Which orbitals give the best lower bound from a few operators: one Kr–F σ bond and one lone pair of KrF⁺ at 1.71 Å

KrF⁺, with its nuclei 1.71 Å apart along z. We keep 4 electrons in 3 atom-centred combinations of RHF/def2-TZVP orbitals, and freeze the other 40. They are 1 = py(Kr), 2 = p(Kr→F), 3 = p(F→Kr).

Let a_p and b_p remove an up and a down electron from orbital p, and E_pq = a_p†a_q + b_p†b_q. Then H = Σ h_pq E_pq + ½ Σ (pq|rs) (E_pq E_rs − δ_qr E_ps) is defined by these rounded integrals, with h_pq = h_qp and (pq|rs) = (qp|rs) = (rs|pq). Any others are set to zero. That can drop small repulsion integrals, apart from their mean field, which we add to h. With that and the rounding, this H is only a model of the active space. Energies are in millihartree.
h11 = −2209, h22 = −2361, h33 = −2397, h23 = −352
(11|11) = 533, (11|22) = 481, (11|33) = 310, (22|22) = 579, (22|33) = 421, (33|33) = 1007
(12|12) = 36, (23|23) = 18
(11|23) = 12, (22|23) = 36, (33|23) = 7

E₀ is the lowest energy of this finite-basis H for 4 electrons with total spin 0. ⟨H⟩ is linear in the moments γ_pq = ⟨E_pq⟩ and Γ(pq|rs) = ⟨E_pq E_rs⟩ − δ_qr γ_ps, the spin-free one- and two-electron reduced density matrices (RDMs). As H is real, we can take the state to be real, with γ_pq = γ_qp and Γ(pq|rs) = Γ(rs|pq) = Γ(qp|sr). Minimizing ⟨H⟩ over all values of the moments that meet a chosen set of necessary conditions is a semidefinite program, and gives a lower bound (the variational 2-RDM method, or bootstrap).

Our operators are the excitations E_pq, the triplet excitations M_pq = √6 b_p†a_q, the singlet pairs S_pq = b_q a_p + b_p a_q, the triplet pairs T_pq = √6 a_q a_p, the hole pairs S† and T†, and c_p = √2 a_p and c†. The square roots only clear fractions. Averaging a state over all directions of its spin leaves γ and Γ unchanged, so we always do so, for trial states too. Then γ and Γ determine the averages of our operators' products. Normal ordering gives
⟨E_pq†E_rs⟩ = δ_pr γ_qs + Γ(qp|rs)
⟨M_pq†M_rs⟩ = 3δ_pr γ_qs − Γ(qp|rs) − 2Γ(qs|rp)
⟨S_pq†S_rs⟩ = Γ(pr|qs) + Γ(ps|qr)
For holes, add 2δ_pq w_rs + 2δ_rs w_pq − δ_ps w_rq − δ_rq w_ps to each Γ(pq|rs), where w = δ − γ.

The N-representability conditions that we impose are:
- Sum rules, two for the number of electrons and one for the total spin: R = Σ γ_pp − 4, R_pq = Σ_r Γ(pq|rr) − 3γ_pq and V_pq = Σ_r Γ(pr|rq) are zero.
- Box bounds: 0 ≤ γ_pp ≤ 2, 0 ≤ Γ(pp|qq) ≤ 4, and any other γ is within ±1 and Γ within ±2.
- ⟨A†A⟩ ≥ 0 for each single operator A above.
- The square O†O has ⟨O†O⟩ ≥ 0 for every real combination O of the operators in a chosen basis, so that their moment matrix ⟨A†B⟩ is positive semidefinite. It has a block for each type of operator, and the constant 1 counts as type E. Complete blocks give the P (S, T), Q (S†, T†) and G (E, M) conditions. With only two holes, Q alone would already be exact.

This H is small enough to diagonalize, so we do that first. To make a trial state, we take the main kets of the exact lowest state, and optimize and round their amplitudes. This trial state, which we don't normalize, gives an upper bound. In its kets, pq creates the singlet pair a_p†b_q† + a_q†b_p†, and pp creates a_p†b_p†.
ψ = 10|11 23⟩ + 9|11 33⟩ + 6|11 22⟩
Its energy is U ≈ −7124.997, and its correlation energy, counted from the determinant of its most occupied natural orbitals, is 27. The orbitals hold 2.00, 0.86 and 1.14 electrons. By the gap we mean U minus the lower bound, and by a gain or loss a rise or fall of the lower bound. We also solve with complete blocks beforehand, and use that bound and E₀ to judge our progress and decide when to stop.

We start with an empty basis. The bound is then −7497.

A complete block is the same condition in any orbitals, but a few operators are not, and nor are the box bounds. We add up to 11 operators in these orbitals, and then start again in localized orbitals that span the same space. To set that budget, we made a first run in each set of orbitals, not shown here. Each could go past 11 operators while its gap was still large, but had to stop once it had 23 or more. They added 7 and 10 respectively. We took the smallest number, but at least 11. At each step we look for single operators or small groups that would rule out the current minimizer, and shortlist them, mainly by cheap estimates that use ψ. We try each candidate by solving again, and keep the one that raises the bound most per operator. Those that we show or work through are picked afterwards: the winner, and a sample that favours large gains and violations. Choices are made before rounding, and ties or very near ties are broken arbitrarily. Gains, losses and computed bounds follow from the rounded gaps, so a very small gain or loss shows as zero. Moments, matrix entries, weights and other diagnostics are each rounded from unrounded values, so they can disagree in the last digits, or show as zero when small. Numbers are computed in floating point unless they are called proved. Proved bounds are rounded outwards, and the windows between them come from the printed numbers, as do percentages. By the minimizer we mean the optimal moments, taken near their analytic centre if they aren't unique.

The dual solution is a certificate: it writes ⟨H⟩ as the bound plus nonnegative terms, such as weighted squares. A term's slack is its value in ψ, so the slacks add up to the gap and show where the bound, or ψ, falls short. In a tight certificate, an operator's square can therefore have a large weight only if the operator nearly annihilates ψ. A certificate's split into squares isn't unique, so squares that we quote in different places can come from different splits. In tables, O combines the new operators, and perhaps some already in the basis, so that its square has a negative average at the minimizer.

Step 1. The gap is 372. We try 22 candidates, and show 6.
Terms with most slack, taking at most one from each block: 58(2 − Γ(23|33)) has 83; 36(2 + Γ(12|12)) has 72; the square of S33† with weight 125 has 57.
The off-diagonal moments that lower the minimizer's energy most, relative to ψ, are Γ(22|23) = −1 (0.38 in ψ; coefficient 72 in ⟨H⟩, counting every term with this moment), Γ(12|12) = −2 (0.00 in ψ; coefficient 36 in ⟨H⟩), Γ(23|23) = −2 (0.34 in ψ; coefficient 18 in ⟨H⟩) and γ23 = 1 (0.95 in ψ; coefficient −704 in ⟨H⟩).
add | O | ⟨O†O⟩ | in ψ | gain
E23, E32, E33 | E23 + E32 − E33 | −12 | 1.4 | 152
E32, E33 | E32 − E33 | −4.0 | 0.11 | 116
M22, M23 | M22 − M23 | −12 | <0.1 | 106
M22, M23, M32 | M23 − 0.7 M22 − 0.4 M32 | −11 | 0.4 | 248
S11†, S22† | S11† + S22† | −8.0 | 1.0 | 72
S22†, S23† | S22† + S23† | −8.0 | 0.01 | 106
We keep M22, M23 and M32. The operator M22 − 0.9 M23 takes an electron from the antibonding combination of p(Kr→F) and p(F→Kr), φ2 − 0.9φ3 (where φ_p is orbital p), which holds only 0.04 electrons. So its square averages to only 0.068 in ψ, against 1.9 for M22 alone. The new certificate has M22 in the square of M22 − 0.72 M23 + 0.63 M32, with weight 99, and its cross terms with M22 supply −431 of the coefficient −704 of γ23 in ⟨H⟩.

Step 2. The gap is 123.7. We try 22 candidates.
Terms with most slack: 36(2 + Γ(12|12)) has 72; the square of S33† with weight 61 has 28.
Off the diagonal, the energy is lowered most by Γ(12|12) = −2 (0.00 in ψ; coefficient 36 in ⟨H⟩), γ23 = 1 (0.95 in ψ; coefficient −704 in ⟨H⟩), Γ(11|23) = 1 (1.89 in ψ; coefficient 24 in ⟨H⟩) and Γ(23|32) = −0.44 (0.63 in ψ; coefficient 18 in ⟨H⟩).
As a check, we then solve for each operator not yet in block M, with these gains: M11 → 42.4; M12 → 0.0; M13 → 0.0; M21 → 0.0; M31 → 0.0; M33 → 42.4.
The best of these is also the best of our candidates. We keep M11, which flips the spin in py(Kr). The new certificate has M11 in the square of M22 − 0.69 M23 + 0.59 M32 + 0.1 M11, with weight 159.

Step 3. The gap is 81.3. We try 10 candidates, and show 8.
Terms with most slack: 36(2 + Γ(12|12)) has 72.
(a) The minimizer has γ11 = 1.74 (2.00 in ψ), Γ(13|31) = −0.75 (−1.14 in ψ; coefficient 0 in ⟨H⟩), Γ(11|22) = 1.55, Γ(11|23) = 1.71, Γ(11|33) = 2.19, Γ(12|21) = −0.74 and Γ(12|31) = −0.86. For O = M31 + 0.8 M21,
⟨O†O⟩ = [3γ11 − 2Γ(11|33) − Γ(13|31)] + 0.64[3γ11 − 2Γ(11|22) − Γ(12|21)] − 1.6[2Γ(11|23) + Γ(12|31)] = 1.59 + 1.83 − 4.10 = −0.68, against 0.22 in ψ.
Adding M21 and M31 gains 6.2, though neither helps alone.
(b) The minimizer has Γ(12|12) = −2 (0.00 in ψ; coefficient 36 in ⟨H⟩) and γ22 = 1.02. For O = M12 − 0.8 M21,
⟨O†O⟩ = [3γ22 − 2Γ(11|22) − Γ(12|21)] + 0.64[3γ11 − 2Γ(11|22) − Γ(12|21)] + 4.8Γ(12|12) = 0.70 + 1.83 − 9.60 = −7.07, against 2.2 in ψ.
Adding M12 and M21 would constrain Γ(12|12), whose box-bound term has slack 72. They gain 54.9, though neither helps alone.
(c) The minimizer has Γ(11|11) = 1.49 and Γ(22|22) = 0.46. For O = S11† + 0.9 S22†,
⟨O†O⟩ = [4 − 4γ11 + 2Γ(11|11)] + 0.81[4 − 4γ22 + 2Γ(22|22)] + 3.6Γ(12|12) = 0.02 + 0.68 − 7.20 = −6.50, against 0.83 in ψ.
Adding S11† and S22† would constrain Γ(12|12), whose box-bound term has slack 72. They gain 71.7.
Gains from other candidates: E12 and E21 → 51.6; E12, E21 and E31 → 51.6; M12, M21 and M31 → 65.7; S11 and S22 → 41.6; S23† and S33† → 9.3.
We keep S11† and S22†.

Step 4. The gap is 9.61. We try 6 candidates, and show 5.
Slack in each block or other part of the certificate, leaving out any that rounds to zero: single operators 8.7, M 0.5, S† 0.4.
Terms with most slack: the square of S33† with weight 19 has 8.7.
Off the diagonal, the energy is lowered most by Γ(23|32) = 0.28 (0.63 in ψ; coefficient 18 in ⟨H⟩), Γ(11|23) = 1.71 (1.89 in ψ; coefficient 24 in ⟨H⟩) and Γ(22|23) = 0.357 (0.379 in ψ; coefficient 72 in ⟨H⟩).
add | O | ⟨O†O⟩ | in ψ | gain
E11, E23, E32 | E32 − 0.9 E11 + 0.8 E23 | −0.15 | 0.28 | 0.50
E11, E23, E33 | E11 − E33 − 0.7 E23 | −0.40 | 0.10 | 7.66
M21, M31 | M31 + 0.8 M21 | −0.67 | 0.22 | 6.16
S23† | S22† + 0.9 S23† | −0.086 | 0 | 1.02
S33† | S33† − 0.5 S22† | −0.43 | 0.028 | 9.18
We keep S33†, which puts a singlet pair into p(F→Kr). To see why S33† and S22† go together, note that S33†|11 22⟩ = S22†|11 33⟩. These kets have amplitudes 6 and 9 in ψ, so they cancel in S33† − 0.67 S22†. Its square averages to less than 0.0001 in ψ, against 0.45 for S33† alone. The new certificate has S33† in the square of S33† − 0.66 S22†, with weight 122.

With 7 operators added, the bound is −7125.424 and the gap is 0.427. We stop here, because little is left to gain in this way.

For a proof in whole numbers, we take the conditions that we chose, and leave out operators or split blocks wherever that loses little. We then search for whole numbers near their sum-of-squares certificate for 100⟨H⟩, by lattice reduction and simulated annealing, having found nothing good enough for 10⟨H⟩, 20⟨H⟩ or 40⟨H⟩. Each Gram matrix Z below is given by its lower triangle. It is positive semidefinite, since in Gaussian elimination every pivot is positive, and so Σ Z_AB ⟨A†B⟩ ≥ 0.

M22: 15579
M32: 9732 9147
M23: −10699 −4662 8680
M11: 2673 1664 −1831 5374
Pivots: 15579, 3068, 0.18, 4517

S11†: 21047
S33†: 0 10014
S22†: 900 −6543 4314
Pivots: 21047, 10014, 0.41

Sum rules: −142722 R + 3346 R11 + 50100 R22 + 2068 R23 + 27654 R33 − 2668 V11 + 16959 V22 − 668 V23 + 2668 V33
Subtract the averages of all these from 100⟨H⟩. For example, these coefficients of 100⟨H⟩ split as follows:
γ23: −70400 = −64194 (M) − 6204 (sum rules) − 2 (remainder)
Γ(11|23): 2400 = 334 (M) + 2068 (sum rules) − 2 (remainder)
Γ(12|21): 3600 = −10692 (M) + 14291 (sum rules) + 1 (remainder)
Γ(22|23): 7200 = 5802 (M) + 1400 (sum rules) − 2 (remainder)
Γ(23|32): 1800 = −17827 (M) + 19627 (sum rules)
Γ(23|33): 1400 = 1400 (sum rules)
The remainder is −712388 − 74γ11 − 2γ23 − 2Γ(11|23) + Γ(12|21) − 2Γ(22|23), which by the box bounds is at least −712548.
So E₀ ≥ −712548/100. The computed bound was −7125.424, so this shorter proof gives up 0.056.

With the trial state, we have proved −7125.480 ≤ E₀ ≤ −7124.996, a window of 0.484, or 1.8% of ψ's correlation energy. Our earlier diagonalization gave E₀ ≈ −7125.424, so the lower bound is off by 0.056 and the upper by 0.428.

Now take localized orbitals. In terms of the first set of orbitals χ, they are:
1 = p(Kr) ≈ χ1
2 = σ(Kr–F) ≈ 0.65χ2 + 0.76χ3
3 = σ*(Kr–F) ≈ 0.76χ2 − 0.65χ3
The integrals are rounded afresh, so E₀ may change a little:
h11 = −2209, h22 = −2729, h33 = −2029, h23 = −40
(11|11) = 533, (11|22) = 393, (11|33) = 398, (22|22) = 701, (22|33) = 589, (33|33) = 548
(12|12) = 15, (13|13) = 21, (23|23) = 186
(11|23) = 86, (22|23) = −115, (33|23) = −89
(12|13) = 17

As before, we first diagonalize H, solve with complete blocks, and make a trial state:
ψ = 20|11 22⟩ − 3|11 33⟩
Its energy is U ≈ −7126.956, and its correlation energy, counted from its first ket, is 27. The orbitals hold 2.00, 1.96 and 0.04 electrons.

With the same starting basis, the bound is −8484.

Step 1. The gap is 1357. We try 22 candidates, and show 10.
(a) The minimizer has Γ(22|23) = 2 (0.00 in ψ; coefficient −230 in ⟨H⟩) and Γ(12|31) = −2 (0.00 in ψ; coefficient 34 in ⟨H⟩). For A = M23, B = M11 and C = M22,
⟨A†A⟩ = 3γ33 − 2Γ(22|33) − Γ(23|32) = 0
⟨A†B⟩ = −Γ(11|23) − 2Γ(12|31) = 6, ⟨B†B⟩ = 3γ11 − 3Γ(11|11) = 0
⟨A†C⟩ = 3γ23 − 3Γ(22|23) = −6, ⟨B†C⟩ = −Γ(11|22) − 2Γ(12|21) = 0, ⟨C†C⟩ = 3γ22 − 3Γ(22|22) = 0
So O = A − 0.7B + 0.7C has ⟨O†O⟩ = −17, against 0.1 in ψ.
Adding M11, M22 and M23 would constrain Γ(12|31), Γ(11|23) and Γ(22|23), whose box-bound terms have slack 477 + 291 + 104 = 872. They gain 872.
(b) The minimizer has Γ(12|31) = −2 (0.00 in ψ; coefficient 34 in ⟨H⟩), Γ(11|23) = −2 (0.00 in ψ; coefficient 172 in ⟨H⟩), γ11 = 2, γ33 = 0, Γ(11|11) = 2, Γ(22|33) = 0 and Γ(23|32) = 0. For O = M11 − M23,
⟨O†O⟩ = [3γ11 − 3Γ(11|11)] + [3γ33 − 2Γ(22|33) − Γ(23|32)] + 2[Γ(11|23) + 2Γ(12|31)] = 0.00 + 0.00 − 12.00 = −12.00, against 0.1 in ψ.
Adding M11 and M23 would constrain Γ(12|31) and Γ(11|23), whose box-bound terms have slack 477 + 291 = 768. They gain 768.
Gains from other candidates: E12 and E13 → 497; E12, E21 and E31 → 496; M12 and M13 → 750; M12 and M21 → 30; M13 and M21 → 68; S12 and S13 → 520; S11† and S23† → 68; S12† and S13† → 768.
We keep M11 and M23. Since M23 takes an electron from the nearly empty σ*(Kr–F), it nearly annihilates ψ, and its square averages to only 0.13 there. The new certificate has M23 in the square of M23 − 0.66 M11, with weight 111, and its cross terms with M23 supply 145 of the coefficient 172 of Γ(11|23) in ⟨H⟩.

Step 2. The gap is 589. We try 22 candidates, and show 10.
Terms with most slack: 186(2 + Γ(23|23)) has 317; 52(2 + Γ(23|33)) has 104; 34(2 + Γ(12|13)) has 68.
Off the diagonal, the energy is lowered most by Γ(22|23) = 1.59 (0.00 in ψ; coefficient −230 in ⟨H⟩), Γ(23|23) = −2 (−0.29 in ψ; coefficient 186 in ⟨H⟩), Γ(11|23) = −0.82 (0.00 in ψ; coefficient 172 in ⟨H⟩) and Γ(12|13) = −2 (0.00 in ψ; coefficient 34 in ⟨H⟩).
add | O | ⟨O†O⟩ | in ψ | gain
E23, E32 | E23 + 0.6 E32 | −1.7 | 0.40 | 327
M12, M13, M21 | M21 − 0.7 M12 − 0.7 M13 | −17 | 0.1 | 98
M22 | M22 + M23 | −12 | 0.1 | 104
M32 | M23 − 0.6 M32 | −5.0 | 1.2 | 345
M33 | M23 − M33 | −12 | 0.1 | 104
S11, S23, S33 | S23 + S33 + 0.7 S11 | −17 | 2.0 | 210
S22, S33 | S33 + 0.6 S22 | −3.4 | 0.79 | 298
S11†, S22†, S33† | S11† + S22† + 0.7 S33† | −17 | 1.2 | 409
S11†, S23† | S11† + S23† | −8.0 | 0 | 68
S11†, S23†, S33† | S11† + 0.9 S23† + 0.7 S33† | −15 | 1.9 | 160
We keep M32, which moves an electron from σ(Kr–F) to σ*(Kr–F) and flips its spin. Note that M23|11 33⟩ = −M32|11 22⟩. These kets have amplitudes −3 and 20 in ψ, so they cancel in M23 − 0.15 M32. Its square averages to 0 in ψ, against 0.13 for M23 alone. The new certificate has M32 in the square of M23 − 0.4 M11 − 0.15 M32, with weight 214, and its cross terms with M32 supply all of the coefficient 186 of Γ(23|23) in ⟨H⟩.

Step 3. The gap is 244.0. We try 22 candidates, and show 6.
add | O | ⟨O†O⟩ | in ψ | gain
M22 | M22 + M23 | −12 | 0.1 | 103.9
M33 | M23 − M33 | −12 | 0.1 | 103.9
S11, S23, S33 | S23 + S33 + 0.7 S11 | −17 | 2.0 | 205.0
S22, S23, S33 | S23 + 0.8 S33 − 0.3 S22 | −7.6 | 0.69 | 103.8
S11†, S23†, S33† | S11† + 0.9 S23† + 0.7 S33† | −15 | 1.9 | 159.9
S22†, S23† | S22† − S23† | −7.9 | 0.09 | 103.9
We keep M22, which flips the spin in σ(Kr–F). The new certificate has M22 in the square of M22 + 0.57 M11 + 0.04 M23, with weight 217, and its cross terms with M22 supply −52 of the coefficient −230 of Γ(22|23) in ⟨H⟩.

Steps 4 to 6, showing only what we keep:
step | gap | add | O | ⟨O†O⟩ | in ψ | gain
4 | 140.1 | E13, E21, E31 | E13 + 0.8 E21 + 0.5 E31 | −4.7 | 0.52 | 107.6
5 | 32.5 | E12 | E12 + E21 | −3.9 | 0.04 | 30.0
6 | 2.526 | S11†, S33† | S11† + 0.1 S33† | −0.040 | 0.039 | 1.718

With 10 operators added, the bound is −7127.764 and the gap is 0.808. We stop here, because little is left to gain in this way.

For a proof in whole numbers, we take the conditions that we chose, and leave out operators or split blocks wherever that loses little. We then search for whole numbers near their sum-of-squares certificate for 100⟨H⟩, by lattice reduction and simulated annealing, having found nothing good enough for 10⟨H⟩, 20⟨H⟩ or 40⟨H⟩. Each Gram matrix Z below is given by its lower triangle. It is positive semidefinite, since in Gaussian elimination every pivot is positive, and so Σ Z_AB ⟨A†B⟩ ≥ 0.

E13: 6765
E12: 3203 1557
E21: 1607 750 402
E31: 196 93 45 6
Pivots: 6765, 40, 17, 0.19

M23: 21246
M22: 882 8012
M11: −6309 4666 4977
M32: −3100 −15 992 454
Pivots: 21246, 7975, 59, 0.03

S11†: 16915
S33†: 427 11
Pivots: 16915, 0.22

Single squares, with |O|² = O†O: 28046|S23†|²
Sum rules: −147246 R + 7111 R11 + 41521 R22 + 6566 R23 + 32689 R33 + 640 V11 + 17565 V22 − 24364 V23 − 5311 V33
Subtract the averages of all these from 100⟨H⟩. For example, these coefficients of 100⟨H⟩ split as follows:
γ23: −8000 = 6406 (E) + 5292 (M) − 19698 (sum rules)
Γ(11|23): 17200 = 10634 (M) + 6566 (sum rules)
Γ(12|21): 1500 = 1959 (E) − 18664 (M) + 18205 (sum rules)
Γ(13|31): 2100 = 6771 (E) − 4671 (sum rules)
Γ(23|23): 18600 = 18600 (M)
The remainder is −712780 + 44Γ(22|33) − 2Γ(23|33), which by the box bounds is at least −712784.
So E₀ ≥ −712784/100. The computed bound was −7127.764, so this shorter proof gives up 0.076.

With the trial state, we have proved −7127.840 ≤ E₀ ≤ −7126.955, a window of 0.885, or 3.3% of ψ's correlation energy. Our earlier diagonalization gave E₀ ≈ −7127.425, so the lower bound is off by 0.415 and the upper by 0.470.

Each set of orbitals has its own trial state, and complete blocks would leave them gaps of 0.427 and 0.469. So to compare them, we give how far each gap is above that:
operators added, at most | atom-centred orbitals | localized orbitals
0 | 372 | 1357
2 | 372 | 589
4 | 80.9 | 139.6
6 | 9.18 | 139.6
8 | 0.000 | 2.057
10 | 0.000 | 0.339
The search in atom-centred orbitals stopped at 7 operators, so its column can't improve beyond that.